Ising model on the compressed body-centred tetragonal lattice, with J₁, J₂, J₃ and Y

The infinite compressed body-centred tetragonal lattice consists of the integer points (x, y, z) with all three coordinates even or all odd, with metric R² = 2x² + 2y² + z². Each site has a spin σ = ±1, and H = Σ J σᵢσⱼ + Σ Y σᵢσⱼσₖσₗ, counting each pair once, with couplings labelled by symmetry class. Y acts on every image of the parallelogram (1,1,−1), (0,0,0), (1,1,1), (0,0,2) (4 per site).

class | R² | example | pairs per site
1 | 4 | (0,0,0) to (0,0,2) | 1
2 | 5 | (0,0,0) to (1,1,1) | 4
3 | 8 | (0,0,0) to (2,0,0) | 2

Bound the ground-state energy per site, E₀, for (J₁, J₂, J₃, Y) = (6, 4, 1, 1), (3, 2, −1, 1), (3, 1, 1, 1) and (4, −3, −1, 1).

With spatial averages C = ⟨σᵢσⱼ⟩ and U = ⟨σᵢσⱼσₖσₗ⟩, the energy per site is E = J₁C₁ + 4J₂C₂ + 2J₃C₃ + 4YU. An inequality that holds in every state of a small cluster can be averaged over all the cluster's symmetry images. That makes it a linear constraint on these moments in any configuration, periodic or not. Below, a, b, c, … are the values on a cluster's sites, in order, and brackets give the classes of their pairs. Each step adds a constraint that the last optimum violates, and minimizes E again. The steps were picked from a wider search, with the final certificate known.

For (6, 4, 1, 1), E = 6C₁ + 16C₂ + 2C₃ + 4U. Term by term, E ≥ −28 at the moments (C₁, C₂, C₃, U) = (−1, −1, −1, −1).
On the triangle a (0,0,0), b (1,1,1), c (0,0,2) [ac in class 1; ab, bc in 2], ⟨(a+b+c)²⟩ = 3 + 2C₁ + 4C₂ ≥ 1, as the sum is odd, so L₁ = 1 + C₁ + 2C₂ ≥ 0. It was −2 at the last optimum; now linear programming gives E ≥ −16 at (1, −1, −1, −1).
On the triangle a (0,0,0), b (2,0,0), c (1,1,1) [ac, bc in 2; ab in 3], (a+b+c)² ≥ 1 gives L₂ = 1 + 2C₂ + C₃ ≥ 0. It was −2; now E ≥ −12 at (−1, 0, −1, −1).
On the parallelogram a (1,1,−1), b (0,0,0), c (1,1,1), d (0,0,2), add these lines, whose means follow the arrows:
  ac + bd → 2C₁
  abcd → U
Over 2⁴ states the least sum is −1, so L₃ = 1 + 2C₁ + U ≥ 0. It was −2, but (0, −1/2, 0, −1) still reaches −12.
On the sites of L₃, add:
  ab + cd → 2C₂
  abcd → U
Over 2⁴ states the least sum is −1, so L₄ = 1 + 2C₂ + U ≥ 0. It was −1; now E ≥ −28/3 at (−1/3, −1/3, −1/3, −1/3).
On a (1,1,−1), b (0,0,0), c (2,0,0), d (1,−1,1), e (1,1,1), f (0,0,2), add:
  ae + bf → 2C₁
  ab + ac + bd + be + cd + ce + df + ef → 8C₂
  bc + de → 2C₃
  abef → U
Over 2⁶ states the least sum is −3, so L₅ = 3 + 2C₁ + 8C₂ + 2C₃ + U ≥ 0. It was −4/3; now E ≥ −8 at (−1/3, −1/3, 1/3, −1/3).
On a (1,1,−1), b (0,0,0), c (2,0,0), d (1,1,1), e (0,0,2), f (2,0,2), add:
  2ad + be + cf → 4C₁
  ab + ac + bd + cd + de + df → 6C₂
  ef → C₃
  abde + acdf → 2U
Over 2⁶ states the least sum is −3, so L₆ = 3 + 4C₁ + 6C₂ + C₃ + 2U ≥ 0. It was −2/3; now E ≥ −52/7 at (−1/7, −3/7, 3/7, −1/7).
On a (1,−1,−1), b (1,1,−1), c (0,0,0), d (2,0,0), e (1,−1,1), f (1,1,1), g (0,0,2), k (2,0,2), add:
  6(ae + bf + cg + dk) → 24C₁
  5(ac + ad + bc + bd + eg + ek + fg + fk) + 4(ce + cf + de + df) → 56C₂
  4(ab + gk) → 8C₃
  4(aceg + adek + bcfg + bdfk) → 16U
Over 2⁸ states the least sum is −24, so L₇ = 3 + 3C₁ + 7C₂ + C₃ + 2U ≥ 0. It was −2/7; now E ≥ −7 at (0, −1/2, 1/2, 0).
The certificate is E + 7 = L₁ + (3/4)L₄ + (1/4)L₅ + (3/2)L₇, in which no term is negative. From above, a search of periodic cells suggests σ = −1 only where 3x − z ≡ 0, 2 mod 8 (4-site cell). Per cell 2 of 4, 12 of 16 and 2 of 8 pairs are antiparallel, which matches the optimum, so E₀ = −7.
Relative to the ordering energy (a uniformly random configuration’s energy minus this one’s), 7, the gap went 300%, 129%, 71%, 71%, 33%, 14%, 6.1%, 0, and dropping one constraint reopens it to 4.8% (L₁), 7.9% (L₄), 2.9% (L₅) or 6.1% (L₇). As U = −L₁ + (1/4)L₄ − (1/4)L₅ + (1/2)L₇, any configuration within ε of E₀ has −ε ≤ U ≤ (1/3)ε.

For (3, 2, −1, 1), E = 3C₁ + 8C₂ − 2C₃ + 4U. With L₁ to L₇, E ≥ −7 at (−1/3, −1/3, 1, −1/3).
The certificate is E + 7 = L₁ + L₃ + 3L₄ + 2(1 − C₃). Take σ = −1 only where z ≡ 0 mod 3 (3-site cell). Per cell 2 of 3, 8 of 12 and 0 of 6 pairs are antiparallel, which matches the optimum, so E₀ = −7.
Relative to the ordering energy, 7, dropping one constraint reopens the gap to 7.1% (L₃) or 24% (L₄). Dropping just L₁ costs nothing. For general couplings the multipliers are (J₁ + 4J₂ − 8Y)/3 on L₁, (J₁ − 2J₂ + 4Y)/3 on L₃, (2J₂ + 8Y − J₁)/3 on L₄ and −2J₃ on (1 − C₃). Varying J₃ alone, the proof holds for J₃ ≤ 0.

For (3, 1, 1, 1), E = 3C₁ + 4C₂ + 2C₃ + 4U. With L₁ to L₇, E ≥ −6 at (0, 0, −1, −1).
The certificate is E + 6 = L₃ + (1/2)L₅ + (1 + C₃) + (5/2)(1 + U). Take σ = −1 only at (0,0,0), (1,1,1), (0,0,2), (1,3,3), with periods (2,2,0), (2,−2,0), (0,0,4) (8-site cell). Per cell 4 of 8, 16 of 32 and 16 of 16 pairs are antiparallel, which matches the optimum, so E₀ = −6.
Relative to the ordering energy, 6, dropping one constraint reopens the gap to 5.6% (L₃). Dropping just L₅ costs nothing. The simpler choice of σ = −1 only where z ≡ 0 mod 4 (4-site cell) has moments (0, 0, 1, −1), so the certificate's nonzero terms are L₅ = 4 and 1 + C₃ = 2, and it lies (1/2)·4 + 2 = 4 above the lower bound.

For (4, −3, −1, 1), E = 4C₁ − 12C₂ − 2C₃ + 4U. With L₁ to L₇, E ≥ −18 at (0, 1, 1, −1).
On the sites of L₁, (a−b+c)² ≥ 1 gives L₈ = 1 + C₁ − 2C₂ ≥ 0. It was −1; now E ≥ −14 at (1, 1, 1, −1).
On the sites of L₃, add:
  −(ab + cd) → −2C₂
  abcd → U
Over 2⁴ states the least sum is −1, so L₉ = 1 − 2C₂ + U ≥ 0. It was −2; now E ≥ −26/3 at (−1/3, 1/3, 1, −1/3).
The certificate is E + 26/3 = (2/3)L₃ + (8/3)L₈ + (10/3)L₉ + 2(1 − C₃). Take σ = −1 only where z ≡ 0, 1, 2 mod 6 (6-site cell). Per cell 4 of 6, 8 of 24 and 0 of 12 pairs are antiparallel, which matches the optimum, so E₀ = −26/3.
Relative to the ordering energy, 26/3, the gap went 108%, 62%, 0, and dropping one constraint reopens it to 10% (L₃), 62% (L₈) or 62% (L₉). For general couplings the multipliers are (J₁ + 2J₂ + 4Y)/3 on L₃, (J₁ − 4J₂ − 8Y)/3 on L₈, (8Y − J₁ − 2J₂)/3 on L₉ and −2J₃ on (1 − C₃). Varying J₃ alone, the proof holds for J₃ ≤ 0.

The searches whose results were kept took 1 s.